He⁺ in a harmonic wire, m = 2: from a local energy fitted at a few configurations to a proof

An electron moves at distance r from a charge 2 fixed at the origin, and at distance ρ from the z axis. A harmonic trap centred on the origin has frequency 0 along z and 0.5 across. E is the lowest level with angular momentum 2 about the z axis. In atomic units
  H = −∇²/2 + V, with V = ρ²/8 − 2/r.
A large variational calculation gives E ≈ 0.70578 (computed), and the continuum for this symmetry starts at 1.5. The task is to prove a lower bound without a basis set.

The configurations are 0 ≤ ρ ≤ r. The lowest state is unique and has no nodes beyond those that its symmetry forces, so it is χ times a function of r and ρ, where χ = (x + iy)². As ∇²χ = 0, ∇²(χf) = χΔf, where Δf = ∇²f + 2∇χ·∇f/χ. Then
  |∇r|² = 1, |∇ρ|² = 1, ∇r·∇ρ = ρ/r, Δr = 6/r, Δρ = 5/ρ.

The local energy of φ = χ exp(−S) is
  W = Hφ/φ = V + ΔS/2 − |∇S|²/2.
For any state ψ of this form, integration by parts gives ⟨ψ|H − W|ψ⟩ = ∫|∇ψ − ψ∇φ/φ|²/2 ≥ 0, so E ≥ inf W (Barta's inequality). Here S must be finite inside the region. It may have cusps, but no kink across a surface, which would add a delta function to W. It is easy to choose the coefficients that maximize the lowest W on a sample of configurations, but that proves nothing, since the optimum tends to push W down wherever it is not sampled. So minimize W numerically to find a counterexample, a simple configuration where W is lower, add it to the sample, and optimize again. The coefficients are rounded one at a time, optimizing the rest again. Rounding can lower W a little. The final bound is a round number just below inf W, and its gap to E comes from the printed numbers. Where W can diverge, the constraint is that its leading coefficient is not negative. Limits are for ε → 0⁺.

Take S = αr + βrρ²/(1 + r) + γρ³/(1 + r) + δr²/(5 + r²), for which
  ∂S/∂r = α + βρ²/(1 + r) − βrρ²/(1 + r)² − γρ³/(1 + r)² + 2δr/(5 + r²) − 2δr³/(5 + r²)²,
  ∂S/∂ρ = 2βrρ/(1 + r) + 3γρ²/(1 + r),
  ΔS = 6α/r + 12βr/(1 + r) + 10βρ²/(r(1 + r)) + 21γρ/(1 + r) − 12γρ³/(r(1 + r)²) − 12βρ²/(1 + r)² + 2βrρ²/(1 + r)³ + 2γρ³/(1 + r)³ + 14δ/(5 + r²) − 22δr²/(5 + r²)² + 8δr⁴/(5 + r²)³.
The last three terms of S were picked by scanning about 45 simple ones, with constants sized from the variational wave function. That scan already optimized S over all configurations, and proved E ≥ 0.6883 with
  S = 0.888r + 0.223rρ²/(1 + r) − 0.03ρ³/(1 + r) − 0.3r²/(5 + r²).
Here the coefficients are found again from a sample, and the known optimum's gap to E sets how finely to round, and when to stop.

Begin with a sample of typical configurations, drawn at random from the variational wave function and moved to the nearest points of a coarse grid:
  r = 2, ρ = 2 (perpendicular to the axis): W ≈ −0.5 + 1.5α + 4.963β + 4.6296γ + 0.32236δ − (0.70711α + 2.1999β + 2.1999γ + 0.17459δ)²
  r = 1, ρ = 0.5 (at 30° to the axis): W ≈ −1.9688 + 3α + 3.2813β + 2.4531γ + 0.87963δ − (0.70711α + 0.22097β + 0.11049γ + 0.19642δ)² − (0.30619β + 0.22964γ)²
  r = 1.5, ρ = 0.5 (at 19° to the axis): W ≈ −1.3021 + 2α + 3.7173β + 2.028γ + 0.54779δ − (0.70711α + 0.16971β + 0.056569γ + 0.20179δ)² − (0.4β + 0.2γ)²
  r = 3.2, ρ = 3 (at 70° to the axis): W ≈ 0.5 + 0.9375α + 5.2471β + 4.9945γ + 0.092835δ − (0.70711α + 3.3912β + 3.1793γ + 0.097424δ)² − (1.1249β + 1.5818γ)²
  r = 3, ρ = 3 (perpendicular to the axis): W ≈ 0.45833 + α + 5.2969β + 4.9219γ + 0.11297δ − (0.70711α + 3.5797β + 3.5797γ + 0.10823δ)²

Round 1. The best coefficients for the sample are about δ = −0.76, γ = −0.6, β = 0.68 and α = 1.053, and the lowest W in it is then 0.8108. That is above the computed E, so W must be lower somewhere else.
A counterexample is r = 1/ε² + 1/ε, ρ = 1/ε (far away, along the axis), where
  ε²W → 1/8 − 2β².
With these coefficients that is −0.80, so W → −∞. Add it to the sample.

Round 2. The best coefficients for the sample are about δ = −2.24, γ = −0.26, β = 0.25 and α = 1.849, and the lowest W in it is then 0.7886. That is above the computed E, so W must be lower somewhere else.
A counterexample is r = 1/ε, ρ = 0 (far away, along the axis), where
  W → 6β − α²/2.
With these coefficients that is −0.209. Add it to the sample.

Round 3. The best coefficients for the sample are about δ = −1.17, γ = −0.117, β = 0.25 and α = 1.226, and the lowest W in it is then 0.7485. That is above the computed E, so W must be lower somewhere else.
A counterexample is r = 4, ρ = 2 (at 30° to the axis), where
  W ≈ 0.75α + 4.968β + 3.784γ + 0.04481δ − (0.7071α + 1.245β + 0.6223γ + 0.06414δ)² − (1.96β + 1.47γ)².
With these coefficients that is 0.504. Add it to the sample.

Round 4. The best coefficients for the sample are about δ = −0.365, γ = −0.064, β = 0.249 and α = 0.9106, and the lowest W in it is then 0.7132. That is above the computed E, so W must be lower somewhere else.
A counterexample is r = 3, ρ = 2 (at 42° to the axis), where
  W ≈ −0.16667 + α + 4.8542β + 4.375γ + 0.11297δ − (0.70711α + 1.591β + 1.0607γ + 0.10823δ)² − (1.5811β + 1.5811γ)².
With these coefficients that is 0.6760. Add it to the sample.

Round 5. The best coefficients for the sample are about δ = −0.13, γ = −0.051, β = 0.25 and α = 0.82, and the lowest W in it is then 0.7029.
A counterexample is r = 2.5, ρ = 2 (at 53° to the axis), where
  W ≈ −0.3 + 1.2α + 4.845β + 4.619γ + 0.1888δ − (0.7071α + 1.847β + 1.478γ + 0.1397δ)² − (1.212β + 1.455γ)².
With these coefficients that is 0.6840. Add it to the sample.

Round 6. The best coefficients for the sample are about δ = −0.57, γ = −0.028, β = 0.214 and α = 0.9726, and the lowest W in it is then 0.6932.
A counterexample is r = 1.2, ρ = 0.6 (at 30° to the axis), where
  W ≈ −1.62167 + 2.5α + 3.54884β + 2.66078γ + 0.736082δ − (0.707107α + 0.284011β + 0.142006γ + 0.204595δ)² − (0.400826β + 0.300619γ)².
With these coefficients that is 0.6750. Add it to the sample.

Round 7. The best coefficients for the sample are about δ = −0.15, γ = −0.046, β = 0.249 and α = 0.817, and the lowest W in it is then 0.6907.
A counterexample is r = 1.3, ρ = 0.8 (at 38° to the axis), where
  W ≈ −1.45846 + 2.30769α + 3.80402β + 3.24755γ + 0.669131δ − (0.707107α + 0.479068β + 0.294811γ + 0.205388δ)² − (0.504048β + 0.465275γ)².
With these coefficients that is 0.6876. Add it to the sample.

Round 8. The best coefficients for the sample are about δ = −0.054, γ = −0.029, β = 0.23 and α = 0.8, and the lowest W in it is then 0.6905.
A counterexample is r = 2.5, ρ = 2.5 (perpendicular to the axis), where
  W ≈ −0.01875 + 1.2α + 5.16β + 4.803γ + 0.1888δ − (0.7071α + 2.886β + 2.886γ + 0.1397δ)².
With these coefficients that is 0.6830. Add it to the sample.

Round 9. The best coefficients for the sample are about δ = −0.28, γ = −0.033, β = 0.228 and α = 0.8772, and the lowest W in it is then 0.6901.
A counterexample is r = 2.8, ρ = 2.6 (at 68° to the axis), where
  W ≈ 0.13071 + 1.0714α + 5.1338β + 4.8963γ + 0.13822δ − (0.70711α + 2.8468β + 2.6435γ + 0.12009δ)² − (1.0056β + 1.4006γ)².
With these coefficients that is 0.6883. Add it to the sample.

Round 10. The best coefficients for the sample are about δ = −0.37, γ = −0.021, β = 0.209 and α = 0.922, and the lowest W in it is then 0.6893.
A counterexample is r = 1.4, ρ = 0.7 (at 30° to the axis), where
  W ≈ −1.36732 + 2.14286α + 3.76837β + 2.8321γ + 0.606252δ − (0.707107α + 0.348888β + 0.174444γ + 0.204359δ)² − (0.500104β + 0.375078γ)².
With these coefficients that is 0.6861. Add it to the sample.

Round 11. The best coefficients for the sample are about δ = −0.26, γ = −0.029, β = 0.222 and α = 0.877, and the lowest W in it is then 0.6891.
No configuration is much lower now. With S = 0.877r + 0.222rρ²/(1 + r) − 0.029ρ³/(1 + r) − 0.26r²/(5 + r²), the inequality W ≥ 0.6875, with its denominators cleared, was verified rigorously for all configurations by Bernstein subdivision. That proves E ≥ 0.6875, which leaves a gap of 0.018 to the computed E. This bound is worse than the 0.6883 that the scan had already proved. Without rounding, the lowest W in the sample could reach 0.6896 (computed). So no coefficients can give more than about that, and the rest of the gap needs more terms.